3-state Potts model on the pyrochlore lattice, with J₁, J₃, J₃′ and J₄

The infinite pyrochlore lattice has sites (0,0,0), (1,1,0), (1,0,1), (0,1,1), repeated with periods (2,2,0), (2,0,2) and (0,2,2), with metric R² = x² + y² + z². Each site has one of 3 colours s, and H = Σ J δ(sᵢ, sⱼ), counting each pair once, with couplings labelled by symmetry class.

class | R² | example | pairs per site
1 | 2 | (0,0,0) to (1,1,0) | 3
3 | 8 | (0,0,0) to (−2,2,0), no site at its midpoint | 3
3′ | 8 | (0,0,0) to (2,2,0), a site at its midpoint | 3
4 | 10 | (0,0,0) to (−3,1,0) | 6

Bound the ground-state energy per site, E₀, for (J₁, J₃, J₃′, J₄) = (−5, 2, 3, −1), (3, 2, 1, 1), (−10, −1, 1, 2), (5, 1, 3, 2), (−12, −2, 5, 1) and (4, −1, −1, 1).

With spatial averages P = ⟨δ(sᵢ, sⱼ)⟩, the energy per site is E = 3J₁P₁ + 3J₃P₃ + 3J₃′P₃′ + 6J₄P₄. An inequality that holds in every state of a small cluster can be averaged over all the cluster's symmetry images. That makes it a linear constraint on these moments in any configuration, periodic or not. Below, a, b, c, … are the values on a cluster's sites, in order, and brackets give the classes of their pairs. Each step adds a constraint that the last optimum violates, and minimizes E again. The steps were picked from a wider search, with the final certificate known.

For (−5, 2, 3, −1), E = −15P₁ + 6P₃ + 9P₃′ − 6P₄. Term by term, E ≥ −21 at the moments (P₁, P₃, P₃′, P₄) = (1, 0, 0, 1).
On the straight row a (0,0,0), b (1,1,0), c (2,2,0) [ab, bc in class 1; ac in 3′], weights 1, −1, 1 give ⟨Σ N²⟩ = 3 − 4P₁ + 2P₃′ ≥ 1, or L₁ = 1 − 2P₁ + P₃′ ≥ 0. Here N is the total weight of the sites of one colour, and 3 integers with a given sum have the least Σ N² when as equal as possible. It was −1 at the last optimum; now linear programming gives E ≥ −27/2 at (1/2, 0, 0, 1).
On the right triangle a (3,−1,0), b (0,0,0), c (1,1,0) [bc in 1; ac in 3; ab in 4], weights 1, −1, 1 give ⟨Σ N²⟩ = 3 − 2P₁ + 2P₃ − 2P₄ ≥ 1, or L₂ = 1 − P₁ + P₃ − P₄ ≥ 0. It was −1/2; now E ≥ −21/2 at (1/2, 0, 0, 1/2).
On the regular tetrahedron a (0,0,0), b (2,2,0), c (2,0,2), d (0,2,2) [bc, bd, cd in 3; ab, ac, ad in 3′], unit weights give ⟨Σ N²⟩ = 4 + 6P₃ + 6P₃′ ≥ 4+1+1, or L₃ = −1 + 3P₃ + 3P₃′ ≥ 0. It was −1, but (1/2, 1/3, 0, 5/6) still reaches −21/2.
On (3,−1,0), (0,0,0), (2,2,0) [bc in 3′; ab, ac in 4], weights −1, 1, 1 give ⟨Σ N²⟩ = 3 + 2P₃′ − 4P₄ ≥ 1, or L₄ = 1 + P₃′ − 2P₄ ≥ 0. It was −2/3; now E ≥ −39/4 at (7/12, 1/6, 1/6, 7/12).
The certificate is E + 39/4 = (45/8)L₁ + (15/4)L₂ + (3/4)L₃ + (9/8)L₄, in which no term is negative. From above, a search of periodic cells suggests colour 1 at (0,0,0), (1,1,0), (1,0,1), (0,1,1); colour 2 at (0,2,2), (1,3,2), (1,2,3), (0,3,3); otherwise colour 3, with periods (4,0,0), (0,4,0), (0,0,4) (16-site cell). Per cell 28 of 48, 8 of 48, 8 of 48 and 56 of 96 pairs are alike, which matches the optimum, so E₀ = −39/4.
Relative to the ordering energy (a uniformly random configuration’s energy minus this one’s), −2 + 39/4 = 31/4, the gap went 145%, 48%, 9.7%, 9.7%, 0, and dropping one constraint reopens it to 68% (L₁), 29% (L₂), 9.7% (L₃) or 9.7% (L₄). For general couplings the multipliers are (6J₃′ + 6J₄ − 9J₁ − 6J₃)/8 on L₁, (6J₃ − 3J₁ − 6J₃′ − 6J₄)/4 on L₂, (J₁ + 2J₃ + 2J₃′ + 2J₄)/4 on L₃ and (3J₁ − 6J₃ + 6J₃′ − 18J₄)/8 on L₄. Varying J₄ alone, the proof holds for −5/2 ≤ J₄ ≤ −1/2. Below −5/2 the structure is beaten by colour 1 everywhere, with moments (1, 1, 1, 1).

For (3, 2, 1, 1), E = 9P₁ + 6P₃ + 3P₃′ + 6P₄. With L₁ to L₄, E ≥ 1 at (0, 0, 1/3, 0).
On the rectangle a (2,−2,0), b (3,−1,0), c (0,0,0), d (1,1,0) [ab, cd in 1; ac, bd in 3; ad, bc in 4], unit weights give ⟨Σ N²⟩ = 4 + 4P₁ + 4P₃ + 4P₄ ≥ 4+1+1, or L₅ = −1 + 2P₁ + 2P₃ + 2P₄ ≥ 0. It was −1; now E ≥ 3 at (0, 1/3, 0, 1/6).
On the regular tetrahedron a (0,0,0), b (1,1,0), c (1,0,1), d (0,1,1) [all pairs in class 1], unit weights give ⟨Σ N²⟩ = 4 + 12P₁ ≥ 4+1+1, or L₆ = −1 + 6P₁ ≥ 0. It was −1; now E ≥ 7/2 at (1/6, 1/3, 0, 0).
On the tetrahedron a (0,0,0), b (−3,1,0), c (−3,0,1), d (0,1,1) [ad, bc in 1; ab, ac, bd, cd in 4], unit weights give ⟨Σ N²⟩ = 4 + 4P₁ + 8P₄ ≥ 4+1+1, or L₇ = −1 + 2P₁ + 4P₄ ≥ 0. It was −2/3; now E ≥ 4 at (1/6, 1/6, 1/6, 1/6).
The certificate is E − 4 = L₃ + (3/2)L₅ + (3/4)L₆ + (3/4)L₇. Take colour 1 at (0,0,0), (3,2,1), (1,3,2), (2,1,3); colour 2 at (1,1,0), (0,1,1), (2,3,1), (0,2,2), (3,0,3); otherwise colour 3, with periods (4,0,0), (0,4,0), (0,0,4) (16-site cell). Per cell 8 of 48, 8 of 48, 8 of 48 and 16 of 96 pairs are alike, which matches the optimum, so E₀ = 4.
Relative to the ordering energy, 8 − 4 = 4, the gap went 75%, 25%, 13%, 0, and dropping one constraint reopens it to 13% (L₃), 13% (L₅), 19% (L₆) or 13% (L₇). In this structure (2,0,2), (3,3,0), (0,1,1) and (1,2,3) and their periodic copies can each change at no cost, and no two share a term, so the residual entropy is at least (1/4) ln 3 per site.

For (−10, −1, 1, 2), E = −30P₁ − 3P₃ + 3P₃′ + 12P₄. With L₁ to L₇, E ≥ −30 at (1, 1, 1, 0).
On the sites of L₂, weights 1, 1, −1 give ⟨Σ N²⟩ = 3 − 2P₁ − 2P₃ + 2P₄ ≥ 1, or L₈ = 1 − P₁ − P₃ + P₄ ≥ 0. It was −1; now E ≥ −27 at (1, 0, 1, 0).
On (0,0,0), (2,2,0), (2,0,2) [bc in 3; ab, ac in 3′], weights −1, 1, 1 give ⟨Σ N²⟩ = 3 + 2P₃ − 4P₃′ ≥ 1, or L₉ = 1 + P₃ − 2P₃′ ≥ 0. It was −1; now E ≥ −114/5 at (4/5, 1/5, 3/5, 0).
On the tetrahedron a (2,−1,1), b (1,0,1), c (0,0,0), d (−1,−1,0) [ab, bc, cd in 1; da in 4], one of a = b, b = c, c = d, d ≠ a must fail. Their failure rates obey 3(1 − P₁) + (P₄) ≥ 1, or L₁₀ = 2 − 3P₁ + P₄ ≥ 0. It was −2/5; now E ≥ −20 at (2/3, 1/3, 1/3, 0).
On a (3,−1,0), b (0,0,0), c (1,1,0), d (2,2,0) [bc, cd in 1; ac in 3; bd in 3′; ab, ad in 4], weights 1, 1, −1, 1 give ⟨Σ N²⟩ = 4 − 4P₁ − 2P₃ + 2P₃′ + 4P₄ ≥ 1+1, or L₁₁ = 1 − 2P₁ − P₃ + P₃′ + 2P₄ ≥ 0. It was −1/3; now E ≥ −39/2 at (3/4, 1/2, 1/2, 1/4).
The certificate is E + 39/2 = (3/2)L₁ + (3/2)L₈ + (15/2)L₁₀ + (3/2)L₁₁. Take colour 1 where x + y − z ≡ 0, 2 mod 8; otherwise colour 2 (8-site cell). Per cell 18 of 24, 12 of 24, 12 of 24 and 12 of 48 pairs are alike, which matches the optimum, so E₀ = −39/2.
Relative to the ordering energy, −6 + 39/2 = 27/2, the gap went 78%, 56%, 24%, 3.7%, 0, and dropping one constraint reopens it to 5.6% (L₁), 3.7% (L₈), 19% (L₁₀) or 3.7% (L₁₁). As P₃′ = 1/2 + (1/2)L₁ − (1/2)L₈ − (1/2)L₁₀ + (1/2)L₁₁, any configuration within ε of E₀ has 1/2 − (1/3)ε ≤ P₃′ ≤ 1/2 + (1/3)ε.

For (5, 1, 3, 2), E = 15P₁ + 3P₃ + 9P₃′ + 12P₄. With L₁ to L₁₁, E ≥ 11/2 at (1/6, 1/3, 0, 1/6).
The certificate is E − 11/2 = L₃ + (3/2)L₆ + 3L₇ + 6P₃′. Take colour 1 where 5x − z ≡ 0, 2, 6, 9, 13, 17, 20 mod 24; colour 2 for 1, 5, 8, 12, 14, 18, 21; otherwise colour 3 (48-site cell). Per cell 24 of 144, 32 of 144, 20 of 144 and 48 of 288 pairs are alike, and the moments are (1/6, 2/9, 5/36, 1/6), so 11/2 ≤ E₀ ≤ 77/12. The gap, 1/12 + 6·(5/36) = 11/12, comes from L₃ = 1/12 and P₃′ = 5/36. The search did not close it.
Relative to the ordering energy, 13 − 77/12 = 79/12, the gap is 14%, and dropping one constraint widens it to 22% (L₃), 37% (L₆) or 44% (L₇). The simpler choice of colour 1 at (0,0,0), (3,2,1), (1,3,2), (2,1,3); colour 2 at (1,1,0), (0,1,1), (2,3,1), (0,2,2), (3,0,3); otherwise colour 3, with periods (4,0,0), (0,4,0), (0,0,4) (16-site cell) has moments (1/6, 1/6, 1/6, 1/6), so the certificate's nonzero term is P₃′ = 1/6, and it lies 6·(1/6) = 1 above the lower bound.

For (−12, −2, 5, 1), E = −36P₁ − 6P₃ + 15P₃′ + 6P₄. With L₁ to L₁₁, E ≥ −21 at (1, 1, 1, 1).
The certificate is E + 21 = 15L₁ + 6L₈. Take colour 1 everywhere. Per cell 12 of 12, 12 of 12, 12 of 12 and 24 of 24 pairs are alike, which matches the optimum, so E₀ = −21.
Relative to the ordering energy, −7 + 21 = 14, dropping one constraint reopens the gap to 57% (L₁) or 14% (L₈). For general couplings the multipliers are 3J₃′ on L₁, 6J₄ on L₈, −3J₁ − 6J₃′ − 6J₄ on (1 − P₁) and −3J₃ − 6J₄ on (1 − P₃). Varying J₃ alone, the proof holds for J₃ ≤ −2. Above −2 the structure is beaten by colour 1 where x + y − z ≡ 0, 2 mod 8; otherwise colour 2 (8-site cell), with moments (3/4, 1/2, 1/2, 1/4).

For (4, −1, −1, 1), E = 12P₁ − 3P₃ − 3P₃′ + 6P₄. With L₁ to L₁₁, E ≥ −3 at (1/6, 1, 1, 1/6).
The certificate is E + 3 = (3/2)L₆ + (3/2)L₇ + 3(1 − P₃) + 3(1 − P₃′). Take colour 1 at (0,1,1); colour 2 at (1,0,1); otherwise colour 3, with periods (2,2,0), (2,0,2), (0,2,2) (4-site cell). Per cell 2 of 12, 12 of 12, 12 of 12 and 4 of 24 pairs are alike, which matches the optimum, so E₀ = −3.
Relative to the ordering energy, 4 + 3 = 7, dropping one constraint reopens the gap to 21% (L₆) or 3.6% (L₇). For general couplings the multipliers are (J₁ − J₄)/2 on L₆, 3J₄/2 on L₇, −3J₃ on (1 − P₃) and −3J₃′ on (1 − P₃′). Varying J₃ alone, the proof holds for J₃ ≤ 0.

The searches whose results were kept took 1 s.